Quantum energy of a crystal with the three-sublattice triangular structure at T = 1/8

An infinite planar crystal has lattice vectors (1, 1) and (−1, 2) along two unit axes at 60°, with A of mass 1 at (0, 0), B of mass 2 at (1, 0) and C of mass 8 at (2, 0). Each pair along a unit vector n has energy ½κ(n·(u − u′))² in its in-plane displacements, with κ = 1 at distance 1. With ħ and Boltzmann's constant 1, bound W, the excess of the quantum over the classical mean energy per mode.

Bounds are rounded outwards (lower ones down, upper ones up), and the gaps between them come from the printed numbers.

W is the mean of g = T(y coth y − 1), y = 4√x, over the eigenvalues x = ω² of D, the matrix of force constants with each row divided by the mass of its site. As a sum of 2Tx/(x + ν²) over Matsubara frequencies ν, g(x) has derivatives of alternating sign. Since (a − b)² ≤ 2a² + 2b² for each spring, x is at most twice the highest ω² of one atom with the rest clamped, so x ≤ 6.

Site A has three springs to mass 8 and three springs to mass 2, so its own block of D has eigenvalues 3, 3 and it adds to tr D² 2×3² + 3×1/8 + 3×1/2 = 159/8.
Site B has three springs to mass 8 and three springs to mass 1, so its own block of D has eigenvalues 3/2, 3/2 and it adds to tr D² 2×(3/2)² + 3×1/16 + 3×1/2 = 99/16.
Site C has three springs to mass 2 and three springs to mass 1, so its own block of D has eigenvalues 3/8, 3/8 and it adds to tr D² 2×(3/8)² + 3×1/16 + 3×1/8 = 27/32.

For k = 0, 1, …, the moments mₖ = ⟨xᵏ⟩ begin 1, 13/8, 287/64, 7359/512, 198875/4096, 5488983/32768. The means of (6 − x)xᵏ begin 35/8, 337/64, 6417/512, 154357/4096, 4057017/32768.

A Gauss, Radau or Lobatto rule replaces the spectrum by a few weighted nodes with the same moments up to order K, fixing none, one or both ends of x's range as nodes. The others are the roots of a polynomial that is orthogonal under the weight which vanishes at those ends. The rule integrates a Hermite interpolant of g, whose remainder has one sign, so rules with a node at 0 give lower bounds and the others upper bounds.
K = 1: Lobatto gives (35/48) g(0) + (13/48) g(6), so W ≥ 0.297.
   Gauss gives g(13/8), so W ≤ 0.513.
K = 2: Radau gives (118/287) g(0) + (169/287) g(287/104), so W ≥ 0.415.
   Radau gives 0.9121 g(337/280) + (118/1343) g(6) ≈ 0.3865 + 0.0966, so W ≤ 0.484.
K = 3: Lobatto gives 0.3605 g(0) + 0.61116 g(2.380) + 0.028388 g(6) ≈ 0 + 0.395 + 0.031, so W ≥ 0.426.
   Gauss, from the roots of 3776x² − 14512x + 6649, gives 0.6067 g(0.5317) + 0.3933 g(3.311) ≈ 0.147 + 0.309, so W ≤ 0.456.
K = 4: Radau, from the roots of 212768x² − 946684x + 730561, gives 0.2003 g(0) + 0.4624 g(0.9936) + 0.33727 g(3.4558) ≈ 0 + 0.1728 + 0.2713, so W ≥ 0.4441.
   Radau, from the roots of 1776416x² − 6479932x + 2710105, gives 0.57966 g(0.4819) + 0.41507 g(3.166) + 0.0052672 g(6) ≈ 0.1303 + 0.3174 + 0.0058, so W ≤ 0.4535.
K = 5: Lobatto, from the roots of 8672336x² − 37670586x + 27597433, gives 0.1876 g(0) + 0.4633 g(0.9330) + 0.34825 g(3.4108) + 0.0008272 g(6) ≈ 0 + 0.1660 + 0.2780 + 0.0009, so W ≥ 0.4449.
   Gauss, from the roots of 18730368x³ − 96165904x² + 113611676x − 22587455, gives 0.37755 g(0.2486) + 0.30620 g(1.386) + 0.31625 g(3.499) ≈ 0.0505 + 0.1420 + 0.2563, so W ≤ 0.4488.

Gaps are relative to the last row's midpoint, W ≈ 0.448, and some odd K are skipped.
K | W ≥ | W ≤ | gap/W
6 | 0.4469 | 0.4485 | 0.36%
7 | 0.44729 | 0.44811 | 0.18%
8 | 0.44786 | 0.44808 | 0.049%
10 | 0.447933 | 0.447968 | 0.0078%
12 | 0.4479408 | 0.4479487 | 0.0018%
14 | 0.44794403 | 0.44794486 | 0.00019%
15 | 0.44794413 | 0.44794454 | 9.2×10⁻⁵%
These rules and 18 exact moments took 0.3 s. The Wigner–Kirkwood series begins 13/12 − 287/90 + 4906/315 − 15910/189 ≈ −70.71, with growing terms. At K = 8, knowing only x ≤ 12 gives W ≤ 0.44809, and having no ceiling W ≤ 0.44811, which multiply the gap by 1.0 and 1.1.

The derivatives of √x alternate too, so the K = 15 rules put the zero-point energy per mode at 0.5664 ≤ ⟨ω⟩/2 ≤ 0.5676.